Whole electrons as constraints: BN⁻ as its bond stretches, (7e, 7o)

The bond length is set to r = 1.28, 2.6, 3.2 and 4.1 Å. At each point H is the Coulomb Hamiltonian of 7 electrons in the 7 active orbitals of a ²B₁ CASSCF/def2-SVP solution, with 3 inner orbitals (3 a₁) kept full. The orbitals are instead those of ²A₁ at 1.28 Å. This finite model is defined by its integrals in double precision, and its lower bounds say nothing about the continuum.

The active orbitals are rotated to diagonalize their Löwdin population on one side of the bond, A (B), assigned to A if that exceeds ½, and made natural within each side. At 4.1 Å, A has orbitals 1, 2, 3 and 4 of these (C2v labels):
1 (a₁): B 2sσ
2 (b₂): B 2pπ
3 (a₁): B 2pσ
4 (b₁): B 2pπ
5 (a₁): N 2pσ
6 (b₂): N 2pπ
7 (b₁): N 2pπ

E(r) is H's lowest doublet eigenvalue, in millihartree (mEh) from −79.074 hartree, and the stretching energy is E(4.1 Å) − E(1.28 Å). Do the density-matrix lower bounds share out fractions of an electron, and what does it buy to forbid that?

Energy bounds are rounded outwards (lower ones down, upper ones up). The gaps and percentages that follow come from the printed numbers.

⟨H⟩ is linear in the one- and two-electron density matrices (the moments), so its minimum under conditions that every state obeys is a lower bound, here certified in interval arithmetic. The minimizing moments are called the optimum. With annihilators a, occupations n = a†a and their total N, ⟨B†B⟩ ≥ 0 for any linear combination B of monomials aa (D), a†a† (Q) or a†a (G). For aaa (T1) or a†aa (T2), the three-electron terms cancel in ⟨B†B + BB†⟩ ≥ 0. With S_z = S = 1/2, the sum rules are ⟨X(N↑ − 4)⟩ = ⟨X(N↓ − 3)⟩ = ⟨XS₊⟩ = 0 for X = 1 or a†a.

A count K, meaning a sum of occupations with integer coefficients, has integer eigenvalues, so ⟨(K − j)(K − j − 1)⟩ ≥ 0 for every whole j. This cut is linear in the moments. It says that if ⟨K⟩ has the fractional part f, then K's variance is at least f(1 − f), where G only asks for 0.

Full CI gives a numerically exact trial state Ψ, and a stretching energy of 249.887 mEh. Each lower bound below is followed by its gap to the trial energy, as a share of that. N_A counts the active electrons on A, and is listed by its mean and variance (rounded and uncertified). A ! marks a variance that no state could have.
r | E ≤ | N_A in Ψ | E ≥ by DQG | its N_A | E ≥ by DQG+T1+T2 | its N_A
1.28 Å | 0.298 | 3.464, 0.753 | −8.72 (3.6%) | 3.470, 0.711 | −0.526 (0.33%) | 3.465, 0.745
2.6 Å | 222.34 | 3.727, 0.241 | 192.9 (12%) | 3.658, 0.166 ! | 217.63 (1.9%) | 3.695, 0.206 !
3.2 Å | 242.29 | 3.885, 0.114 | 214.7 (11%) | 3.742, 0.077 ! | 235.40 (2.8%) | 3.782, 0.080 !
4.1 Å | 250.185 | 3.982, 0.019 | 223.1 (11%) | 3.769, 0.014 ! | 238.62 (4.6%) | 3.785, 0.015 !
So at 4.1 Å, DQG and DQG+T1+T2 share the charge between the sides as no state or mixture of states could.

At 4.1 Å, Ψ has the leading weights |2110111⟩ 0.952, |0112111⟩ 0.029, |2100211⟩ 0.017, |2120011⟩ 0.00063 (digits are occupations), and the mean occupations 1.94, 1.00, 0.98, 0.06, 1.02, 1.00, 1.00. The DQG optimum has 1.79, 0.88, 0.81, 0.28, 1.09, 1.08, 1.07. A search over coefficients 0 and ±1 now adds, at first one at a time, cuts that are violated by over 0.001 (n with no arrow counts both spins). Each line describes the optimum under the cuts above it, only the first few are shown, and a sum marked ≈ was taken before rounding. From DQG, each line's cut is the best of up to six tried, except an opening one for N_A.

From DQG, where E ≥ 223.1:
K = N_A = n₁ + n₂ + n₃ + n₄ has the mean 1.794 + 0.879 + 0.814 + 0.283 ≈ 3.769 and, from its terms' variances and covariances, the variance 0.358 + 0.112 + 0.163 + 0.310 + 2(−0.035 − 0.059 − 0.265 − 0.053 − 0.022 − 0.031) ≈ 0.014, below 0.769×0.231 = 0.178 (in Ψ, 3.982 and 0.019). Imposing ⟨(K − 3)(K − 4)⟩ ≥ 0 gives E ≥ 239.44, with 60% of the gap closed.
K = n₁↑ + n₂↓ + n₆↓ + n₇↓ − n₁↓ − n₃↑ has the mean 0.729 and the variance 0.097, below 0.729×0.271 = 0.198 (in Ψ, 0.775 and 0.175). Imposing ⟨K(K − 1)⟩ ≥ 0 gains next to nothing.
K = n₁↑ + n₂↓ − n₁↓ has the mean 0.581 and the variance 0.193, below 0.581×0.419 = 0.243 (in Ψ, 0.667 and 0.223). Imposing ⟨K(K − 1)⟩ ≥ 0 gives E ≥ 239.54, with 61% of the gap closed so far.
K = n₁↓ + n₃↑ + n₄↓ has the mean 1.381 and the variance 0.179, below 0.381×0.619 = 0.236 (in Ψ, 1.328 and 0.221). Imposing ⟨(K − 1)(K − 2)⟩ ≥ 0 gains next to nothing.

From DQG+T1+T2, where E ≥ 238.62:
K = N_A = n₁ + n₂ + n₃ + n₄ has the mean 3.785 and the variance 0.015, below 0.785×0.215 = 0.169 (in Ψ, 3.982 and 0.019). Imposing ⟨(K − 3)(K − 4)⟩ ≥ 0 gives E ≥ 249.714, with 96% of the gap closed.

At 2.6 Å, the orbitals are 1 [B 2sσ, a₁], 2 [B 2pπ, b₂], 3 [B 2pσ, a₁], 4 [B 2pπ, b₁], 5 [N 2pσ, a₁], 6 [N 2pπ, b₂] and 7 [N 2pπ, b₁], with the first 4 on A. Ψ has the leading weights |2110111⟩ 0.651, |2100211⟩ 0.237, |2010121⟩ 0.033, |0112111⟩ 0.021, and the mean occupations 1.93, 0.96, 0.76, 0.07, 1.24, 1.04, 0.99. The DQG optimum has 1.79, 0.85, 0.72, 0.30, 1.25, 1.07, 1.03.

From DQG, where E ≥ 192.9:
K = N_A = n₁ + n₂ + n₃ + n₄ has the mean 1.792 + 0.852 + 0.715 + 0.300 ≈ 3.658 and, from its terms' variances and covariances, the variance 0.350 + 0.147 + 0.262 + 0.310 + 2(−0.044 − 0.070 − 0.255 − 0.040 − 0.033 − 0.010) ≈ 0.166, below 0.658×0.342 = 0.225 (in Ψ, 3.727 and 0.241). Imposing ⟨(K − 3)(K − 4)⟩ ≥ 0 gives E ≥ 195.6, with 9.2% of the gap closed.
K = n₁↓ + n₃ + n₅ has the mean 2.875 and the variance 0.066, below 0.875×0.125 = 0.109 (in Ψ, 2.969 and 0.039). Imposing ⟨(K − 2)(K − 3)⟩ ≥ 0 gives E ≥ 195.9, with 10% of the gap closed so far.
K = n₁↑ + n₂ + n₆ has the mean 2.840 and the variance 0.078, below 0.840×0.160 = 0.134 (in Ψ, 2.965 and 0.037). Imposing ⟨(K − 2)(K − 3)⟩ ≥ 0 gives E ≥ 196.1, with 11% of the gap closed so far.
K = n₁↓ + n₆↓ − n₁↑ has the mean 0.303 and the variance 0.174, below 0.303×0.697 = 0.211 (in Ψ, 0.246 and 0.190). Imposing ⟨K(K − 1)⟩ ≥ 0 gives E ≥ 196.2, with 11% of the gap closed so far.

From DQG+T1+T2, where E ≥ 217.63:
K = N_A = n₁ + n₂ + n₃ + n₄ has the mean 3.6954 and the variance 0.2063, below 0.6954×0.3046 = 0.2118 (in Ψ, 3.7270 and 0.2406). Imposing ⟨(K − 3)(K − 4)⟩ ≥ 0 gives E ≥ 217.65, with 0.4% of the gap closed.

The lower bounds after up to 85 such cuts each (at most 12 a round), with the share of each gap that the cut for N_A alone closes, and that all of them close (– if the search found none violated by over 0.001 at the start, or there was no gap):
r | DQG and cuts | N_A alone | all cuts | DQG+T1+T2 and cuts | N_A alone | all cuts
1.28 Å | −8.58 (3.6%) | – | 1.6% | −0.526 (0.33%) | – | –
2.6 Å | 196.5 (10%) | 9.2% (E ≥ 195.6) | 12% | 217.65 (1.9%) | 0.4% (E ≥ 217.65) | 0.4%
3.2 Å | 224.64 (7.1%) | 34% (E ≥ 224.11) | 36% | 239.42 (1.1%) | 58% (E ≥ 239.42) | 58%
4.1 Å | 239.87 (4.1%) | 60% (E ≥ 239.44) | 62% | 249.714 (0.19%) | 96% (E ≥ 249.714) | 96%

At 4.1 Å, DQG with cuts (52 s, the whole search included) is tighter than DQG+T1+T2 without (9.6 s). In this orbital space the stretching energy is at least 223.1 − 0.298 = 222.802 mEh by DQG, and at least 249.714 − 0.298 = 249.416 by DQG+T1+T2 and cuts.